Ranking 3 shapes of H₆⁵⁺

Shape I: Sites 1–6 are fixed at (0,1,2), (1,0,0), (1,1,1), (2,2,1), (2,3,0) and (3,2,2), in units of 2.8/√2.
Shape II: Sites 1–6 are fixed at (0,0,2), (0,1,1), (1,1,0), (1,1,2), (2,1,1) and (2,2,2), in units of 2.8/√2.
Shape III: Sites 1–6 are fixed at (0,0,1), (0,1,0), (1,0,0), (1,1,1), (1,2,0) and (2,2,1), in units of 2.8/√2.
Each site holds a proton. An electron in ℝ³ has H = −½Δ − Σ Zᵢ/rᵢ in atomic units, Zᵢ being the 6 charges and rᵢ its distances to them. How do I, II and III rank by the ground energy E, and by E + U with the nuclear repulsion U?

Bounds are rounded outwards (lower ones down, upper ones up). Differences and the percentage come from the printed bounds.

First, each one's point group, its repulsion, and the upper bound from an atomic orbital exp(−Zᵢrᵢ) on the best site:
I (D₂): U = 5/2.8 + 6/√23.52 + 2/√39.2 + 2/√47.04 is in [3.6339, 3.6340]. Site 3 feels the potential 3/2.8 + 2/4.85 ≈ 1.48, and gives E ≤ −1.96.
II (C₂): U = 8/2.8 + 2/√15.68 + 4/√23.52 + 1/5.6 is in [4.3655, 4.3656]. Site 4 feels the potential 4/2.8 + 1/3.96 ≈ 1.68, and gives E ≤ −2.16.
III (C₁): U = 10/2.8 + 1/√15.68 + 3/√23.52 + 1/5.6 is in [4.6211, 4.6212]. Site 4 feels the potential 5/2.8 ≈ 1.79, and gives E ≤ −2.26.

By Lieb's monotonicity theorem, E can't fall if none of the 15 distances shrinks.
E(II) ≤ E(I): sending II's sites 1–6 to I's 1, 2, 5, 3, 4, 6 stretches R₁₂ from 2.8 to 4.85, R₁₃ from 4.85 to 6.86, R₁₆ from 5.6 to 6.26, R₂₃ from 2.8 to 6.26, R₂₅ from 3.96 to 4.85, R₂₆ from 4.85 to 6.86 and 2 more.
E(III) ≤ E(II): sending III's sites 1–6 to II's 1, 3, 2, 4, 5, 6 stretches R₁₂ from 2.8 to 4.85 and R₂₄ from 2.8 to 3.96.

Write E = −k²/2. Relative to −½Δ + k²/2, each k/rᵢ has the eigenvalue 1/n on the nth shell of Sturmians (hydrogen orbitals with exponent k) about its site. Raising these to 1/(N+1) past shell N can only strengthen the attraction, and dropping them only weaken it, so finite matrices enclose E (Birman–Schwinger). The table has these enclosures, and how many of the 3 pairs they order.
N | I | II | III | by E | by E+U | time
2 | [−3.58, −1.07] | [−3.59, −1.28] | [−3.60, −1.39] | 0 | 0 | 0.1 s
4 | [−2.27, −1.66] | [−2.42, −2.03] | [−2.53, −2.18] | 0 | 1 | 0.1 s
6 | [−2.11, −1.96] | [−2.330, −2.267] | [−2.453, −2.395] | 3 | 3 | 0.4 s
8 | [−2.075, −2.031] | [−2.316, −2.291] | [−2.441, −2.420] | 3 | 3 | 1.7 s

With the best bounds above, the differences in E are II − III in [0.104, 0.150] and I − II in [0.216, 0.285]. So III < II < I. The widest enclosure is 13% of the least difference between III and I, 0.345. The differences in E + U are II − I in [0.446, 0.516] and III − II in [0.105, 0.152]. So I < II < III.